Quantum free energy of an ion in a soft cubic cage at T = 1

With ħ and Boltzmann's constant 1, H = (p_x² + p_y² + p_z²)/2 + V on the whole of space, and V = (1/2)x² + (1/2)y² + (1/2)z² + (1/4)(x² + y² + z²)² + x⁴ + y⁴ + z⁴. Bound F = −T ln Z, where Z = tr e^(−H/T).

Bounds are rounded outwards (lower ones down, upper ones up), and the gaps between them come from the printed numbers, unless stated otherwise.

Expanded, V = (5/4)x⁴ + (1/2)x²y² + (1/2)x²z² + (5/4)y⁴ + (1/2)y²z² + (5/4)z⁴ + (1/2)x² + (1/2)y² + (1/2)z².

Take a Gaussian state centred at 0 with covariances [1/4, 0, 0; 0, 1/4, 0; 0, 0, 1/4] in position and [3/2, 0, 0; 0, 3/2, 0; 0, 0, 3/2] in momentum. By Wick, ⟨x⁴⟩ = 3/16, ⟨x²y²⟩ = 1/16, ⟨x²z²⟩ = 1/16, ⟨y⁴⟩ = 3/16, ⟨y²z²⟩ = 1/16, ⟨z⁴⟩ = 3/16, ⟨x²⟩ = 1/4, ⟨y²⟩ = 1/4 and ⟨z²⟩ = 1/4, so ⟨H⟩ = 9/4 + 15/64 + 1/32 + 1/32 + 15/64 + 1/32 + 15/64 + 1/8 + 1/8 + 1/8 = 219/64. The covariances' product has eigenvalues (n + ½)² = 3/8, 3/8, 3/8, and those Bose occupations give the entropy S = Σ[(n + 1)ln(n + 1) − n ln n] ≈ 1.0923. Any state has ⟨H⟩ − TS ≥ F (Gibbs–Bogoliubov), so F ≤ 2.3296.

Oscillator states |n,m,l⟩ of frequencies 7/3, 7/3 and 7/3 have ⟨H⟩ = (135/392)n² + (9/98)nm + (9/98)nl + (135/392)m² + (9/98)ml + (135/392)l² + (2137/1176)n + (2137/1176)m + (2137/1176)l + 2083/784, whose lowest values are 2.657, 4.818, 4.818, 4.818, 7.072, 7.072, 7.072. By Peierls's inequality their Boltzmann factors sum to at most Z, so all those with n, m, l ≤ 9 together give F ≤ 2.3150.

From below, V = (5/3)x² + (5/3)y² + (5/3)z² − 7/12 + P with P = (1/4)(x² + y² + z² − 1)² + (x² − 1/3)² + (y² − 1/3)² + (z² − 1/3)² ≥ 0. Dropping P lowers every level, and leaves a harmonic well with floor −7/12 and ω² = 10/3, 10/3, 10/3. The floor plus Σ T ln(2 sinh(ω/2T)), about −0.583333 + 0.737209 + 0.737209 + 0.737209, gives F ≥ 1.6282.

Another split, picked for its gap in a larger basis, is V = 5x² + 5y² + 5z² − 313/36 + P with P = (1/4)(x² + y² + z² − 11/3)² + (x² − 4/3)² + (y² − 4/3)² + (z² − 4/3)². Now keep P, and let Π project on the harmonic well's states of few quanta. The levels of ΠHΠ bound F from above. Replacing P by the smaller PΠ(ΠPΠ)⁻¹ΠP (Bazley–Fox) bounds it from below, and changes only finitely many harmonic levels, so the rest sum exactly. Gaps are relative to the estimated mean energy above V's minimum, Δ ≈ 3.40.
quanta | states | F ≥ | F ≤ | gap/Δ | time
1 | 4 | 0.239 | 2.632 | 70% | <0.01 s
2 | 10 | 1.810 | 2.368 | 16% | <0.01 s
3 | 20 | 2.219 | 2.293 | 2.2% | 0.01 s
4 | 35 | 2.262 | 2.276 | 0.41% | 0.02 s
6 | 84 | 2.2684 | 2.2698 | 0.041% | 0.06 s
8 | 165 | 2.26882 | 2.26894 | 0.0035% | 0.2 s
11 | 364 | 2.2688583 | 2.2688618 | 0.00010% | 0.9 s
14 | 680 | 2.2688591 | 2.2688593 | 5.9×10⁻⁶% | 4 s
With 20 states the first levels lie in [2.61, 2.64], [4.75, 4.78], [4.75, 4.78], [4.75, 4.78], [6.54, 7.31], [6.54, 7.31], [6.54, 7.31]. With the first split, 84 states would leave an unrounded gap of 0.28% of Δ. That split's harmonic bound beats the first row's lower bound.

These are the bounds on F over a range of temperatures, with each simple method's parameters chosen anew.
T | harmonic: F ≥ | 680 states | Gaussian: F ≤ | Peierls: F ≤
2 | −0.681 | [0.386, 0.387] | 0.529 | 0.484
1 | 1.628 | [2.268, 2.269] | 2.330 | 2.315
1/2 | 2.119 | [2.602, 2.603] | 2.635 | 2.638
1/4 | 2.168 | [2.623, 2.624] | 2.651 | 2.651